Vibrational levels v = 0 to 5 of ⁸⁵Rb¹⁴N

The ³Σ⁻ state of ⁸⁵Rb¹⁴N, not rotating and with electron spin ignored, is modelled in cm⁻¹ on the whole line by

H = −2.37 d²/dx² + V, V = 6500y² + 100y³ + 200y⁴ − 300y⁵, y = 1 − e⁻ˣ < 1.

Here x = 1.3(r − 2.775) for a bond length r in Å, and the reduced mass 12.021 u gives the kinetic coefficient K = 2.37. V was fitted to B3LYP/def2-TZVPP energies from 2.42 to 3.47 Å (rms error 3 cm⁻¹ about its unrounded minimum) and made to keep a single well outside that range; the rounded numbers define H.

Enclose the eigenvalues E₀ < … < E₅. Could a single Morse curve have these 6 levels? All claims are about this model, not about experiment.

Bounds, including derived ones and any figure marked "at least", are rounded outwards (lower ones down, upper ones up). Unless stated otherwise, widths and differences come from the printed numbers.

A lower bound on E₅ from a trial function needs one on E₆ first. The Morse curve M = 6500y² − 1 lies under V, since V − M ≈ 1 + 100y³ + 200y⁴ − 300y⁵ is never negative for y ≤ 1 (Sturm's theorem). Its levels, 248.2338(v + ½) − 2.37(v + ½)² − 1, are lower bounds by the min–max principle: E₀ ≥ 122.5, E₁ ≥ 366.0, E₂ ≥ 604.7, E₃ ≥ 838.7, E₄ ≥ 1068.0, E₅ ≥ 1292.5 and E₆ ≥ 1512.3.

As trial functions take φ_v = exp(−(52.064 − v)x − 52.54e⁻ˣ) L_v^(104.128 − 2v)(105.08e⁻ˣ), with L a Laguerre polynomial. They are the eigenfunctions of a Morse curve close to 6542.3(y + 0.000457)², and their mean energies ε and variances σ² are rational. Kato's inequalities, ε − σ²/(β − ε) ≤ E_v ≤ ε + σ²/(ε − α) for E_(v−1) ≤ α < ε < β ≤ E_(v+1), pass each level's best bound so far to its neighbour. Going down, the first step is 1297.60091 − 1.759/(1512.3 − 1297.60091) for E₅. Going up from E₀ ≤ 123.5899, the first step is 367.39267 + 0.6230/243.80277 for E₁.

v | ε | σ² | lower | upper
0 | 123.58981 | 0.3400 | 123.5884 | 123.5899
1 | 367.39267 | 0.6230 | 367.3900 | 367.3953
2 | 606.72817 | 0.6782 | 606.7252 | 606.7311
3 | 841.56250 | 0.7383 | 841.5592 | 841.5657
4 | 1071.86356 | 1.017 | 1071.8590 | 1071.8680
5 | 1297.60091 | 1.759 | 1297.5927 | 1297.6087

Lehmann's method uses all functions at once: if (H − λ)(H − 1512.3) is negative on a j-dimensional space, at least j levels lie between λ and 1512.3, and as at most 6 lie below that, E_(6−j) > λ. Take exp(−(47.064 + k)x − 52.54e⁻ˣ) for k = 0, …, N − 1, which span φ₀ to φ₅ at N = 6. With Ritz values from above, the widths, in parts per million of the fundamental (243.8 cm⁻¹), are as follows. The first row is the table above, and the others are taken before rounding. Only the first row's time includes optimizing the exponents.

functions | E₀ | E₁ | E₂ | E₃ | E₄ | E₅ | time
one each | 6.2 | 22 | 24 | 27 | 37 | 66 | 600 ms
N = 6 | 0.0083 | 0.083 | 0.45 | 3.0 | 6.7 | 28 | 8 ms
N = 10 | <0.001 | <0.001 | <0.001 | <0.001 | <0.001 | 0.11 | 10 ms
N = 14 | <0.001 | <0.001 | <0.001 | <0.001 | <0.001 | <0.001 | 10 ms

Combining the same 6 functions divides the width by 750 for E₀, and by 2.4 for E₅. To these digits no ε falls below its level, though only that of φ₀ is an upper bound in general. The best of these enclosures for ⁸⁵Rb¹⁴N, rounded outwards, are:

v | E_v | E_v − 2E_(v−1) + E_(v−2)
0 | [123.58882, 123.58883] | –
1 | [367.39231, 367.39232] | –
2 | [606.72809, 606.72810] | [−4.46773, −4.46769]
3 | [841.56243, 841.56244] | [−4.50146, −4.50142]
4 | [1071.86314, 1071.86315] | [−4.53365, −4.53361]
5 | [1297.59961, 1297.59962] | [−4.56426, −4.56422]

A Morse spectrum has equal second differences, so these levels are not one. Extrapolating it from the lowest three gives 10E₂ − 15E₁ + 6E₀ for v = 5. That lies in [1297.92902, 1297.92933], and is too high by at least 0.32 cm⁻¹.

Gaps and ratios use the printed bounds unless stated. Intermediate decimals and uncertified values are each rounded from full precision.